Is there a gap in a four-state chain with the moves 02 ↔ 20 and 13 ↔ 22?

Each site of an infinite chain has the states |0⟩, |1⟩, |2⟩, |3⟩, and H = Σhᵢ, where hᵢ acts on 2 consecutive sites as P₁ + P₂, with orthogonal projectors on
P₁: |02⟩ + |20⟩
P₂: |13⟩ − 3|22⟩
Bound Δ, the infimum of the positive spectrum over all finite defects and domain walls between zero-energy states.

Lower bounds on the levels εₘ are rounded down.

The moves conserve the counts 2N(1) + N(2) and N(1) − N(3). Up to period 3, the repeating patterns on which no term acts are 0, 1, 3, 01, 03, 12, 23, 001, 003, 011, 031, 033, 112, 123 and 233.

On 3 sites, h₁+h₂ splits the strings on which it acts into connected classes:
002 020 200: [[1,1,0], [1,2,1], [0,1,1]]/2, eigenvalues 0, 1/2, 3/2
013 022 130 202 220: [[1,−3,0,0,0], [−3,14,0,5,0], [0,0,1,0,−3], [0,5,0,10,5], [0,0,−3,5,14]]/10, characteristic polynomial x(20x² − 30x + 1)(20x² − 50x + 21), eigenvalues 0, (15 − √205)/20, (25 − √205)/20, (15 + √205)/20, (25 + √205)/20
021 201 (and 7 more with this spectrum): [[1,1], [1,1]]/2, eigenvalues 0, 1
132 213 222: [[1,0,−3], [0,1,−3], [−3,−3,18]]/10, eigenvalues 0, 1/10, 19/10

Lower bounds. Let εₘ be the least nonzero level of m consecutive terms with open ends. Terms more than 1 apart commute, so their products are ≥ 0, and ‖h‖ ≤ 1. Squaring the block and adding its translates, as Knabe did, then gives Δ ≥ (mεₘ − 1)/(m − 1), which no length below makes positive. A semidefinite program also looks for a γ for which H² − γH splits into positive m-term pieces and positive distant products, so Δ ≥ γ.
m | largest matrix | εₘ ≥ | in the class of | unknowns in the program | γ | seconds
2 | 5 | 0.0341 | 013 | 2 | fails (≈ −0.93) | 0.01
3 | 10 | 0.0188 | 0132 | 24 | fails (≈ −0.17) | 0.03
4 | 22 | 0.0151 | 00132 | 197 | fails (≈ −0.061) | 0.1
5 | 51 | 0.0105 | 013132 | – | not run | 0.09

Upper bounds. H maps a finite defect in such patterns only to other shapes and positions of it, and any positive level among these is at least Δ (z is the Bloch phase per step, tried at ±1). A search of hundreds of defects for low levels gave these examples:
- …111 333… and …111 22 333… form a closed class, which stays in place. On it 10H = [[1,−3], [−3,9]]. Here there is 1 zero mode, and the next level is 1.
- …111 32 111…, …111 222 111… and …111 213 111… form a closed class, which stays in place. On it 10H = [[1,−3,0], [−3,18,−3], [0,−3,1]]. Here there is 1 zero mode, and the next level is 1/10.
- …000 2 000… only hops, in steps of 1. On it 2H = 2 + z + z⁻¹. Its rank is 0 at z = −1 but 1 at z = 1. So a band rises continuously from zero, as about 0.50 times the squared change in wave number.

Hence Δ = 0, and no block of any length could give a positive bound.